An electron and a repulsive charge in a disc with a magnetic field and a flux line: hypervirial bounds

In effective atomic units, H = ½(−i∇ + A)² + 1/r acts in the 2D continuum region r < 5, with ψ = 0 at r = 5. The vector potential A_φ = 0.05r + (1/3)/r describes a uniform field B = 0.1 and a line of 1/3 flux quanta at the centre. States go as e^(imφ). The wave function is regular at r = 0. Use moments of the density to locate E, the lowest level with m = 1, and its force on the wall at r = R = 5, meaning −∂E/∂R at fixed potential. Levels are counted within that sector.

Bounds, including intermediate ones, are rounded outwards (lower ones down, upper ones up), and the e at which the search starts is rounded down. Gaps come from the printed numbers.

Here ½(m/r + A_φ)² = (8/9)/r² + 1/15 + 0.00125r², so the kinetic energy has angular momentum 4/3. With r = 5x and e = 50E, u = √r × (radial function) obeys −u″ + Qu = eu, where Q = (55/36)/x² + 10/x + 10/3 + (25/16)x². Let ∫u² dx = 1 and w = u′(1)². For g(0) = 0, the commutator with g∂ + ∂g gives ⟨Dg⟩ = g(1)w, where Dg = ½g‴ + 2(e − Q)g′ − Q′g. So
  g = x: w = 2e − 10⟨1/x⟩ − 20/3 − (25/4)⟨x²⟩
  g = x²: w = 4e⟨x⟩ − (55/18)⟨1/x⟩ − 30 − (40/3)⟨x⟩ − (75/8)⟨x³⟩
  g = x³: w = 6e⟨x²⟩ − 28/9 − 50⟨x⟩ − 20⟨x²⟩ − (25/2)⟨x⁴⟩
  g = x⁴: w = 8e⟨x³⟩ + (17/6)⟨x⟩ − 70⟨x²⟩ − (80/3)⟨x³⟩ − (125/8)⟨x⁵⟩
  g = x⁵: w = 10e⟨x⁴⟩ + (160/9)⟨x²⟩ − 90⟨x³⟩ − (100/3)⟨x⁴⟩ − (75/4)⟨x⁶⟩
  g = x⁶: w = 12e⟨x⁵⟩ + (805/18)⟨x³⟩ − 110⟨x⁴⟩ − 40⟨x⁵⟩ − (175/8)⟨x⁷⟩
  g = x⁷: w = 14e⟨x⁶⟩ + (260/3)⟨x⁴⟩ − 130⟨x⁵⟩ − (140/3)⟨x⁶⟩ − 25⟨x⁸⟩
  g = x⁸: w = 16e⟨x⁷⟩ + (2639/18)⟨x⁵⟩ − 150⟨x⁶⟩ − (160/3)⟨x⁷⟩ − (225/8)⟨x⁹⟩
If Dg > 0 inside and g(1) ≤ 0, the two sides have opposite signs, so no level has that e. Dg is linear in e, so checking two energies excludes all between. The windows below are placed knowing the levels, from local-energy bounds.

Since 1/r + 1/15 + 0.00125r² ≥ 143/480, and the lowest level without it is at least 0.3655, E ≥ 0.6634. The search therefore starts at e = 33.

g = 3x − 22x² + 83x³ − 150x⁴ + 122x⁵ − 36x⁶ has g(1) = 0 and
  x·Dg = e(6x − 88x² + 498x³ − 1200x⁴ + 1220x⁵ − 432x⁶) + 335/9 + (3436/9)x − (12845/3)x² + (395645/36)x³ − (33535/4)x⁴ − (6865/6)x⁵ + (15135/4)x⁶ − (4575/2)x⁷ + (1575/2)x⁸.
At e = 33 that is 335/9 + (5218/9)x − (21557/3)x² + (987269/36)x³ − (191935/4)x⁴ + (234695/6)x⁵ − (41889/4)x⁶ − (4575/2)x⁷ + (1575/2)x⁸, which stays above 0.32 on 0 < x < 1, coming closest near x = 0.37.
At e = 36 that is 335/9 + (5380/9)x − (22349/3)x² + (1041053/36)x³ − (206335/4)x⁴ + (256655/6)x⁵ − (47073/4)x⁶ − (4575/2)x⁷ + (1575/2)x⁸, which stays above 0.45 on 0 < x < 1, coming closest near x = 0.67.
This excludes 33 ≤ e ≤ 36.

g = 10x − 91x² + 384x³ − 853x⁴ + 993x⁵ − 571x⁶ + 128x⁷ has g(1) = 0 and
  x·Dg = e(20x − 364x² + 2304x³ − 6824x⁴ + 9930x⁵ − 6852x⁶ + 1792x⁷) + 3205/18 + (4406/3)x − (40807/2)x² + (417725/6)x³ − (6574075/72)x⁴ + (108010/3)x⁵ + (156225/8)x⁶ − (295105/12)x⁷ + (99925/8)x⁸ − 3200x⁹.
At e = 36 that is 3205/18 + (6566/3)x − (67015/2)x² + (915389/6)x³ − (24261883/72)x⁴ + (1180450/3)x⁵ − (1817151/8)x⁶ + (479039/12)x⁷ + (99925/8)x⁸ − 3200x⁹, which stays above 0.82 on 0 < x < 1, coming closest near x = 0.37.
At e = 37 that is 3205/18 + (6626/3)x − (67743/2)x² + (929213/6)x³ − (24753211/72)x⁴ + (1210240/3)x⁵ − (1871967/8)x⁶ + (500543/12)x⁷ + (99925/8)x⁸ − 3200x⁹, which stays above 0.17 on 0 < x < 1, coming closest near x = 0.37.
This excludes 36 ≤ e ≤ 37.

g = 5x − 81x² + 589x³ − 2418x⁴ + 5397x⁵ − 6426x⁶ + 3840x⁷ − 906x⁸ has g(1) = 0 and
  x·Dg = e(10x − 324x² + 3534x³ − 19344x⁴ + 53970x⁵ − 77112x⁶ + 53760x⁷ − 14496x⁸) + 395/2 + (5078/9)x − 35221x² + (3040745/12)x³ − (5663005/8)x⁴ + (1704795/2)x⁵ − (4046501/12)x⁶ − (577975/4)x⁷ + (755555/4)x⁸ − 96000x⁹ + (101925/4)x¹⁰.
At e = 47 that is 395/2 + (9308/9)x − 50449x² + (5033921/12)x³ − (12936349/8)x⁴ + (6777975/2)x⁵ − (47537669/12)x⁶ + (9528905/4)x⁷ − (1969693/4)x⁸ − 96000x⁹ + (101925/4)x¹⁰, which stays above 2 on 0 < x < 1, coming closest near x = 0.58.
At e = 62 that is 395/2 + (10658/9)x − 55309x² + (5670041/12)x³ − (15257629/8)x⁴ + (8397075/2)x⁵ − (61417829/12)x⁶ + (12754505/4)x⁷ − (2839453/4)x⁸ − 96000x⁹ + (101925/4)x¹⁰, which stays above 1.8 on 0 < x < 1, coming closest near x = 1.
This excludes 47 ≤ e ≤ 62.

Local-energy bounds show that the lowest level is the only one between e = 37 and 47, with the next Δ ≈ 43.1 higher. For each degree of g, linear programs extend chains of excluded windows inwards from those two values until the steps become small, each aimed part of the way to the known level and checked exactly. On what is left, any g with g(1) = 1 puts w between the extremes of Dg.
degree | new windows | e ≥ | e ≤ | gap/Δ | w ≥ | w ≤ | seconds
4 | 0 | 37 | 47 | 0.23 | 35 | 67 | 0.06
6 | 0 | 37 | 47 | 0.23 | 48 | 67 | 0.09
8 | 10 | 39.3 | 41.2 | 0.044 | 52.2 | 55.7 | 0.3
10 | 11 | 40.23 | 40.42 | 0.0044 | 53.96 | 54.26 | 0.4
12 | 14 | 40.296 | 40.315 | 4.4e-4 | 54.059 | 54.104 | 0.5
14 | 14 | 40.30845 | 40.30912 | 1.6e-5 | 54.0878 | 54.0924 | 0.7
The best of these give 0.806169 ≤ E ≤ 0.806183, and the force w/(2R³) = w/250 lies between 0.216351 and 0.216370.

The eigenfunction has e ≈ 40.31, ⟨1/x⟩ ≈ 1.730, ⟨x⟩ ≈ 0.6222 and ⟨x²⟩ ≈ 0.4094 (uncertified), so the first relation reads w ≈ 80.62 − 17.30 − 6.67 − 2.56 ≈ 54.1.